Inner projections for two particles on a 4-sphere, with softened dipolar repulsion

Two spin-½ fermions on the surface of a 4-sphere in ℝ⁵ have H = −½(∇₁² + ∇₂²) + V, with V = 50/(1 + r³) along the chord r, for unit radius. E is the lowest level of symmetry ¹D°, whose states are functions of r times (x₁y₂ − x₂y₁)(z₁ − z₂) + (x₁z₂ − x₂z₁)(y₁ − y₂).

Bounds are rounded outwards (lower ones down, upper ones up). Gaps come from the printed numbers.

Write the state as f(r) times the free state with orbital momenta 1 and 2. On f, H = 7 + K + V, and means ⟨…⟩ have the weight r⁷(4 − r²)² on [0, 2]. Here Krᵏ = ¼k(k + 12) rᵏ − k(k + 6) rᵏ⁻², so Kr² = −16 + 7r² and Kr³ = −27r + (45/4)r³. Its levels are 0, 7, 16, 27, … ⟨Krᵏ⟩ = 0 and ⟨r⟩ = 640/429 give ⟨r²⟩ = 16/7, ⟨r³⟩ = 512/143, ⟨r⁴⟩ = 40/7, ⟨r⁵⟩ = 2048/221, ⟨r⁶⟩ = 320/21, ⟨r⁷⟩ = 8192/323, ⟨r⁸⟩ = 128/3 and ⟨r⁹⟩ = 163840/2261.

Schwarz's inequality gives V ≥ |g⟩⟨g|/⟨g²/V⟩ for any g. Choosing g = (K − ε)f makes this weaker repulsion solvable: it lifts as many of K's levels above ε as the quadratic form G = ⟨fg⟩ + ⟨g²/V⟩ has negative directions. Try f = 1, with Kf = 0 and 1/V = (1 + r³)/50:
⟨(1 + r³)f²⟩ = ⟨1 + r³⟩ = 1 + 512/143 = 655/143.
So G = (131/1430)ε² − ε, negative from 0 to 10.916. K's next level is 7, so this proves only E − 7 ≥ 7.

At ε = 10.411, two levels must be lifted:
f = 1 − 0.21r² − 0.11r³
g = −7.051 + 2.97r + 0.71631r² − 0.09229r³
⟨fg⟩ ≈ −0.5073
⟨g²/V⟩ ≈ 0.1694;
f = 1 − 2r² + 3.5r³
g = 21.589 − 94.5r + 6.822r² + 2.9365r³
⟨fg⟩ ≈ ⟨21.589 − 94.5r − 36.356r² + 267.498r³ − 344.394r⁴ + 18.004r⁵ + 10.27775r⁶⟩ ≈ −889.2443
⟨g²/V⟩ ≈ ⟨9.3216984 − 81.60642r + 184.49621r² − 13.929618r³ − 91.775596r⁴ + 185.29752r⁵ − 23.078855r⁶ − 10.169176r⁷ + 0.80131212r⁸ + 0.17246065r⁹⟩ ≈ 889.2195.
G ≈ [[−0.3379, 0.00569], [0.00569, −0.0248]] is negative definite, so E − 7 ≥ 10.411. Bazley's projection on 1, 2, 4 and 8 of K's eigenfunctions gives 7.000, 10.387, 10.4113052 and 10.411309579.

Building f from the first n of 1, r², r³, …, with Rayleigh–Ritz in the same, encloses E − 7. Gaps are relative to V's shift of this level, about 10.4.
n | lower | upper | gap | time
2 | 10.387 | 10.471 | 0.81% | 10 ms
3 | 10.41125 | 10.41138 | 0.0013% | 10 ms
4 | 10.411286 | 10.411325 | 0.00038% | 10 ms
6 | 10.411309556 | 10.411309595 | 3.8×10⁻⁷% | 20 ms
So, with Bazley's lower bound, 17.411309579 ≤ E ≤ 17.411309595.